Testing the largest local energy for a sech-type well on the line

(a) A particle on the line has H = −d²/dx² + V with V = −sech²x − 20 sech⁴x (ħ²/2m = 1). E₀ is its lowest energy. The ground state has no node, so work among even states. Put y = sech²x ∈ (0, 1], so that y′ = −2y tanh x, tanh²x = 1 − y and V = −y − 20y². Let φ > 0 have −φ′/φ = W, where W = (−4 − 2y) tanh x. Prove or refute the claim E₀ ≤ sup Hφ/φ.
(b) As in (a), with V = −6 sech²x − 20 sech⁴x (which becomes −6y − 20y²) and W = (4 + 2y) tanh x.
(c) As in (a), with V = −10 sech²x − 20 sech⁴x (which becomes −10y − 20y²) and W = (4 + 4y) tanh x.

Bounds are rounded outwards (lower ones down, upper ones up). Gaps and percentages come from the rounded numbers as printed.

(a) The local energy is U = Hφ/φ = V + W′ − W². Here
  W′ = −6y² and W² = 16 − 12y² − 4y³
  U = −16 − y − 14y² + 4y³
  −16 − U = y + 14y² − 4y³ = y²(14 − 4y) + y ≥ 0
so sup U ≤ −16. That would bound E₀ if φ were a trial state, but it is not normalizable.

The other half of Barta's inequality, E₀ ≥ inf U, holds for any other W too, and needs no decay. With W = (a + by) tanh x, U = −a² + (a² − 2ab + a − 2b − 1)y + (2ab − b² + 3b − 20)y² + b²y³, and inf U is largest near a = 3.93 and b = 1.63. For W = (47/12 + 5y/3) tanh x,
  W′ = 7y/12 + 5y² and W² = 2209/144 − 329y/144 − 185y²/18 − 25y³/9
  U = −2209/144 + 269y/144 − 85y²/18 + 25y³/9
  U + 232/15 = 91/720 + 269y/144 − 85y²/18 + 25y³/9 = (y − 7/8)²(5/36 + 25y/9) + (77/3840 − y/64) ≥ 0
so E₀ ≥ −232/15 > −15.467. That exceeds −16, so the claim is false.

Upper bound. The state ψ = (sech x)^a has ⟨yⁿ⁺¹⟩/⟨yⁿ⟩ = 2(a + n)/(2a + 2n + 1), and kinetic energy a²/(2a + 1). So ⟨H⟩ = a²/(2a + 1) − 2a/(2a + 1) − 80a(a + 1)/((2a + 1)(2a + 3)), which has a minimum near a = 5.25, and a = 5 gives E₀ ≤ 25/11 − 10/11 − 2400/143 = −2205/143 < −15.419.

So −15.467 ≤ E₀ ≤ −15.419, a gap of 0.86% of the zero-point energy (5.57). Numerically (uncertified) E₀ ≈ −15.4292. On the same scale the lower bound misses it by 0.68%, and the upper by 0.18%.

(b) Here
  W′ = 6y² and W² = 16 − 12y² − 4y³
  U = −16 − 6y − 2y² + 4y³
  −16 − U = 6y + 2y² − 4y³ = y(1 − y)(2 + 4y) + 4y ≥ 0
so sup U ≤ −16. As W → 4 as x → ∞, φ is normalizable and its energy is an average of U, and the claim is true.

With W = (a + by) tanh x, U = −a² + (a² − 2ab + a − 2b − 6)y + (2ab − b² + 3b − 20)y² + b²y³, and inf U is largest near a = 4.48 and b = 1.51. For W = (179/40 + 3y/2) tanh x,
  W′ = 59y/40 + 9y²/2 and W² = 32041/1600 − 10561y/1600 − 447y²/40 − 9y³/4
  U = −32041/1600 + 3321y/1600 − 173y²/40 + 9y³/4
  U + 2003/100 = 7/1600 + 3321y/1600 − 173y²/40 + 9y³/4 = (9/4)y(y − 173/180)² + (7/1600 − y/360) ≥ 0
so E₀ ≥ −2003/100 = −20.03.

Upper bound. The state ψ = (sech x)^a has ⟨yⁿ⁺¹⟩/⟨yⁿ⟩ = 2(a + n)/(2a + 2n + 1), and kinetic energy a²/(2a + 1). So ⟨H⟩ = a²/(2a + 1) − 12a/(2a + 1) − 80a(a + 1)/((2a + 1)(2a + 3)), which has a minimum near a = 5.70, and a = 6 gives E₀ ≤ 36/13 − 72/13 − 224/13 = −20.

So −20.030 ≤ E₀ ≤ −20.000, a gap of 0.50% of the zero-point energy (5.99). Numerically (uncertified) E₀ ≈ −20.0096. On the same scale the lower bound misses it by 0.34%, and the upper bounds −16.000 and −20.000 by 67% and 0.16%.

(c) Here
  W′ = 12y² − 4y and W² = 16 + 16y − 16y² − 16y³
  U = −16 − 30y + 8y² + 16y³
  −16 − U = 30y − 8y² − 16y³ = y(1 − y)(24 + 16y) + 6y ≥ 0
so sup U ≤ −16. As W → 4 as x → ∞, φ is normalizable and its energy is an average of U, and the claim is true.

With W = ay tanh x, U = −(2a + 10)y + (−a² + 3a − 20)y² + a²y³, and inf U is largest near a = 5.95. For W = 6y tanh x,
  W′ = 18y² − 12y and W² = 36y² − 36y³
  U = −22y − 38y² + 36y³
  U + 220/9 = 220/9 − 22y − 38y² + 36y³ = (y − 11/12)²(28 + 36y) + (11/12)(1 − y) ≥ 0
so E₀ ≥ −220/9 > −24.445.

Upper bound. The state ψ = (sech x)^a has ⟨yⁿ⁺¹⟩/⟨yⁿ⟩ = 2(a + n)/(2a + 2n + 1), and kinetic energy a²/(2a + 1). So ⟨H⟩ = a²/(2a + 1) − 20a/(2a + 1) − 80a(a + 1)/((2a + 1)(2a + 3)), which has a minimum near a = 6.04, and a = 6 gives E₀ ≤ 36/13 − 120/13 − 224/13 = −308/13 < −23.692.

So −24.445 ≤ E₀ ≤ −23.692, a gap of 12% of the zero-point energy (6.30). Numerically (uncertified) E₀ ≈ −23.6951. On the same scale the lower bound misses it by 12%, and the upper bounds −16.000 and −23.692 by 122% and 0.049%.